The best order of 5 unequal ions in a linear harmonic trap

5 classical particles move on the x axis: 4 of kind A (charge q = 1, trap energy 2x²) and 1 of kind B (charge q = 2, trap energy 0.5x²). A pair at distance r adds qq′/r. Find the order in the ground state, and enclose its energy E₀.

Bounds, including the cost of other orders, are rounded outwards (lower ones down, upper ones up), and the closest rival's energy down and its slack up. Percentages come from the printed bounds.

Clusters first. Write each trap energy as kx²/2. The k total 17, so Lagrange's identity bounds the trap energy below by Σ_pairs kk′r²/34, and each pair can be minimized alone.
pair | number | energy | best r | minimum
AA | 6 | (8/17)r² + 1/r | 1.02 | 1.46999
AB | 4 | (2/17)r² + 2/r | 2.041 | 1.46999
So E₀ ≥ 14.69. The sum of a triple's three such pair energies has the minimum (certified as below) AAA 4.920 (×4), AAB 4.572 (×6). Each pair lies in 3 triples, and dividing the total by 3 gives E₀ ≥ 15.70. The 5 clusters of 4, divided by 3, give 16.47.

In a fixed order each pair energy is convex in x′ − x, so it lies above its tangent at trial positions, a constant force qq′/r². The particles then decouple. With G the net force on one from the others, minimizing kx²/2 − Gx gives E ≥ E_trial − Σ (kx − G)²/(2k) for that whole order. Take AAAAB at −1, −0.4, 0.1, 0.7, 2.1. For each later particle, a row gives the distance, the pair energy and the force on that particle.
A₁ | 0.6, 1.667, 2.778 | 1.1, 0.909, 0.826 | 1.7, 0.588, 0.346 | 3.1, 0.645, 0.208
A₂ | 0.5, 2, 4 | 1.1, 0.909, 0.826 | 2.5, 0.8, 0.32
A₃ | 0.6, 1.667, 2.778 | 2, 1, 0.5
A₄ | 1.4, 1.429, 1.02
particle | G | kx | slack
A₁ | −4.158 | −4 | 0.0031
A₂ | −2.368 | −1.6 | 0.074
A₃ | 1.548 | 0.4 | 0.16
A₄ | 2.93 | 2.8 | 0.0021
B₅ | 2.048 | 2.1 | 0.0014
The rows' pair energies sum to 3.809 + 3.709 + 2.667 + 1.429, and the trap adds 5.525. The minimum for AAAAB is therefore in [16.89, 17.14].

trial for AAAAB | lower | upper | gap/E₀
equal spacing 0.8 from −1.3, matched to the equilibrium | 10.4 | 19.0 | 50%
equilibrium rounded to 0.1 | 16.89 | 17.14 | 1.5%
equilibrium rounded to 0.01 | 17.1047 | 17.1077 | 0.018%
equilibrium rounded to 0.001 | 17.107258 | 17.107284 | 0.00015%
Measured from the final upper bound, the cluster bounds leave 14%, 8.2% and 3.7%.

The closest rival, AAABA, taken at −1.1, −0.52, 0.02, 0.76, 1.41, has the unbalanced forces −0.107, 0.134, −0.023, −0.043, 0.038, so it can't go below its energy less its slack, 21.748 − 0.005 = 21.743. Certifying all 3 orders (up to reflection) at their equilibria, in interval arithmetic, took under 0.01 s.
rank | order | spacings | E, at least
1 | AAAAB | 0.60, 0.55, 0.59, 1.37 | 17.107279
2 | AAABA | 0.59, 0.54, 0.74, 0.65 | 21.74
3 | AABAA | 0.57, 0.65, 0.65, 0.57 | 22.83
The first equilibrium's energy is at most 17.107280. So 17.107279 ≤ E₀ ≤ 17.107280, and the ground state is AAAAB. Any inequivalent order costs at least 4.6 more, about 27% of E₀.